Closed-form bounds for a C₁₄H₁₄ non-Kekulé diradical with one hexagon in the Hubbard model

The molecule is C₁₄H₁₄, with the SMILES [CH2]C(=C)C=C1C([CH2])=CC(C=C)=CC1=C. Its 14 carbons, numbered in that order, have one π orbital each, and the 14 bonds are 1–2–3, 4–5–6–7, 8–9–10–11, 12–13–14, 2–4, 5–13, 6–8 and 9–12. The Hamiltonian is H = −t Σ hᵢⱼ + U Σ nᵢ↑nᵢ↓, where hᵢⱼ = Σσ (c†ᵢσ cⱼσ + h.c.) hops along a bond. Here t = 1 and U = 8, so energies are in units of t.

We bracket E₀, the lowest energy of this finite lattice model with 14 π electrons, from the bond graph and its spectrum. Working figures are rounded, while bounds come from interval arithmetic.

Bounds are rounded outwards (lower ones down, upper ones up), and working figures to the nearest. Gaps and percentages come from the printed bounds, and a percentage after “at least” is rounded down.

The graph is bipartite, with the seven atoms 1, 3, 4, 6, 9, 11 and 13 on one sublattice and seven on the other, so by Lieb's theorem the ground state has spin 0. Its adjacency matrix A has two zero eigenvalues, and the others are ±x, where y = x² solves y⁶ − 14y⁵ + 72y⁴ − 170y³ + 184y² − 76y + 8 = 0. So x = 2.3530, 1.8478, 1.5188, 1.4142, 0.7654 and 0.3957. Dropping the repulsion gives E₀ ≥ −2Σx ≥ −16.590.

Langer and Mattis's bound splits H − 28 by spin, into two copies of Tσ + 2Σsᵢ(nᵢσ − ½), where Tσ is one spin's hopping and sᵢ = 2nᵢ,−σ − 1 = ±1 is conserved. With s the diagonal matrix of those signs, each is at least −½tr√(A² + 4 − 2(As + sA)). Changing sign on one sublattice reverses only the last term, so by concavity it can be dropped:
E₀ ≥ 28 − tr√(A² + 4) ≈ 28 − 2(3.0881 + 2.7229 + 2.5113 + 2.4495 + 2.1415 + 2.0388) − 2×2 = −5.9042, and the certified bound is E₀ ≥ −5.905.

Counting closed walks avoids the eigenvalues. From tr A² = 28, Jensen's inequality gives E₀ ≥ 28 − 14√(2 + 4) ≥ −6.293. The graph has 14 bonds, 19 two-bond paths, 22 three-bond paths, five three-armed stars and one 6-cycle, so tr A⁴ = 2×14 + 4×19 = 104 and tr A⁶ = 2×14 + 12×19 + 6×22 + 12×5 + 12×1 = 460. The Gauss rule with these moments of y = x² has nodes at the roots of 28y² − 147y + 86, 0.671 and 4.579, with weights 9.239 and 4.761. It can only overestimate √(y + 4), whose fourth derivative is negative, so E₀ ≥ −5.913, which recovers 98% of the 0.388 that Jensen lost.

For upper bounds, let the two spins fill the negative levels of −A with opposite staggered potentials ±Δ. At Δ = 3.8, with ω = √(x² + Δ²), each eigenvalue ±x contributes −x²/ω to the hopping energy and Δ/ω to the total staggered moment.

x | eigenvalues | ω | x²/ω | Δ/ω
2.3530 | 2 | 4.4695 | 1.2388 | 0.8502
1.8478 | 2 | 4.2254 | 0.8081 | 0.8993
1.5188 | 2 | 4.0923 | 0.5637 | 0.9286
1.4142 | 2 | 4.0546 | 0.4933 | 0.9372
0.7654 | 2 | 3.8763 | 0.1511 | 0.9803
0.3957 | 2 | 3.8205 | 0.0410 | 0.9946
0.0000 | 2 | 3.8000 | 0.0000 | 1.0000

The hopping energy is −6.5920, and the moment per atom is m = 0.94146. Each atom's double occupancy is (1 − mᵢ²)/4, and uneven moments only lower the total, so this spin-density wave's repulsion is at most 28(1 − m²) ≈ 3.1823, and E₀ ≤ −3.409. A self-consistent unrestricted determinant reaches −3.426, with |n↑ − n↓| = 0.97 (1, 3, 7, 11, 14), 0.94 (4, 8, 10, 12) and 0.91 (2, 5, 6, 9, 13) on the atoms in brackets.

A product of singlets puts the six-electron ground state on the hexagon {5, 6, 8, 9, 12, 13} (at most −2.0481) and the two-electron one on 2–4 and 10–11 (4 − √20 = −0.4721 each), and leaves one electron on each of atoms 1, 3, 7 and 14. The other six bonds average to zero, so E₀ ≤ −2.992.

With the unrestricted determinant, −5.905 ≤ E₀ ≤ −3.426, a gap of 72% of that state's binding energy from separate atoms. A matrix-product state of bond dimension 200 reaches −4.420, so at least 40% of that gap is on the upper side. The ground state is also a trial state at any other U′, with energy E₀ + (U′ − 8)D, where D = Σ⟨nᵢ↑nᵢ↓⟩. Langer and Mattis's bound is −9.086 at U′ = 4 and −2.908 at U′ = 18.5, so (−2.908 + 4.420)/10.5 ≤ D ≤ (−4.420 + 9.086)/4. The mean double occupancy D/14 therefore lies between 0.010 and 0.084.